Certified correlations of a spin-(½, 1, ½) Heisenberg strip with three sites and six squares per cell

Each cell n ∈ ℤ has spins aₙ, bₙ and cₙ of lengths ½, 1 and ½ (ħ = 1), and

H = Σₙ [aₙ·bₙ + aₙ·cₙ + 1.5 (aₙ·aₙ₊₁ + bₙ·cₙ₊₁ + cₙ·bₙ₊₁) + bₙ·bₙ₊₁].

Bound the mean of O = cₙ·cₙ₊₁, averaged over n, in every ground state, and then other correlations.

Bounds, including those on probabilities, are rounded outwards (lower ones down, upper ones up). Widths and probabilities come from the printed bounds.

The spectrum of O runs from −0.75 to 0.25. A matrix-product state of bond dimension χ = 48 has energy at most U = −4.5452 per cell. A ground state of H is a trial state for H + tΣₙO, so if that operator's energy is at least L(t), then t⟨O⟩ ≥ L(t) − U.

For t = 2, that operator is the sum of the translates of

K = 0.75 a₂·b₂ + 0.25 a₃·b₃ + a₂·c₂ + 1.5 a₂·a₃ + 0.5 b₁·b₂ + 0.5 b₂·b₃ + 1.5 b₁·c₂ + 0.25 c₁·b₂ + 1.25 c₂·b₃ + 2 c₁·c₂.

The lowest sectors of K begin at −4.599 for total spin 0, −5.772 for 1 and −4.852 for 2. So ⟨O⟩ ≥ (−5.772 + 4.5452)/2 ≥ −0.614.

Averaged over translations, any state's density matrix on the consecutive sites b₁, c₁, a₂, b₂, c₂, a₃, b₃, c₃, a₄ (written b₁…a₄) has equal marginals on its first and last six spins. Minimizing the energy over all such matrices, at round values of t picked with hindsight from the optimization below, gives:

t | L(t) | ⟨O⟩
−5 | −4.761 | ≤ 0.044
−2 | −4.488 | ≤ −0.028
−1 | −4.574 | ≤ 0.029
2 | −5.326 | ≥ −0.391
5 | −6.418 | ≥ −0.375
10 | −8.523 | ≥ −0.398

With t optimized for each side, and shown rounded, the interval closes as follows. Each row rests on separate certificates, which are not printed. Widths are fractions of the operator's spectral range.

best cluster tried of each length, by L(0) | L(0) | best t (lower, upper) | ⟨O⟩ | width | time
a₁…c₂ | −5.865 | 8.11, −12.51 | −0.680 to 0.222 | 90% | 0.2 s
b₁…b₃ | −5.116 | 3.5466, −4.43 | −0.553 to 0.137 | 69% | 0.2 s
b₁…c₃ | −4.933 | 6.2, −2.645 | −0.412 to 0.049 | 46% | 0.3 s
b₁…a₄ | −4.760 | 3.78, −2.02 | −0.372 to −0.029 | 34% | 1 s

Without any U, b₁…a₄ allows −0.501 to 0.25; with U = −3.62499 (χ = 1), −0.477 to 0.215; with U = −4.031 (χ = 2), −0.449 to 0.145; with U = −4.333 (χ = 4), −0.414 to 0.059; with U = −4.485 (χ = 8), −0.387 to −0.001.

The same method bounds other means. The last two columns, from the density matrix that gives L(0) and from the trial state, are uncertified.

operator | spectral range | proved on b₁…a₄ | width | at L(0) | trial state
aₙ·bₙ | 1.5 | −0.839 to −0.263 | 38% | −0.603 | −0.602
aₙ·cₙ | 1 | −0.485 to −0.102 | 38% | −0.303 | −0.302
aₙ·aₙ₊₁ | 1 | −0.480 to −0.221 | 26% | −0.384 | −0.357
bₙ·bₙ₊₁ | 3 | −1.361 to −0.894 | 16% | −1.191 | −1.133
bₙ·cₙ₊₁ | 1.5 | −0.898 to −0.420 | 32% | −0.695 | −0.658
bₙ·cₙ | 1.5 | 0.284 to 0.5 | 14% | 0.469 | 0.471
cₙ·aₙ₊₁ | 1 | 0.088 to 0.25 | 16% | 0.218 | 0.218
bₙ·aₙ₊₁ | 1.5 | 0.199 to 0.5 | 20% | 0.445 | 0.446
cₙ·cₙ₊₁ | 1 | −0.372 to −0.029 | 34% | −0.227 | −0.216

These averages over n have consequences. The spins aₙ and bₙ add up to ½ with mean probability 50.8 to 89.3%. The spins bₙ and cₙ₊₁ add up to ½ with mean probability 61.3 to 93.2%.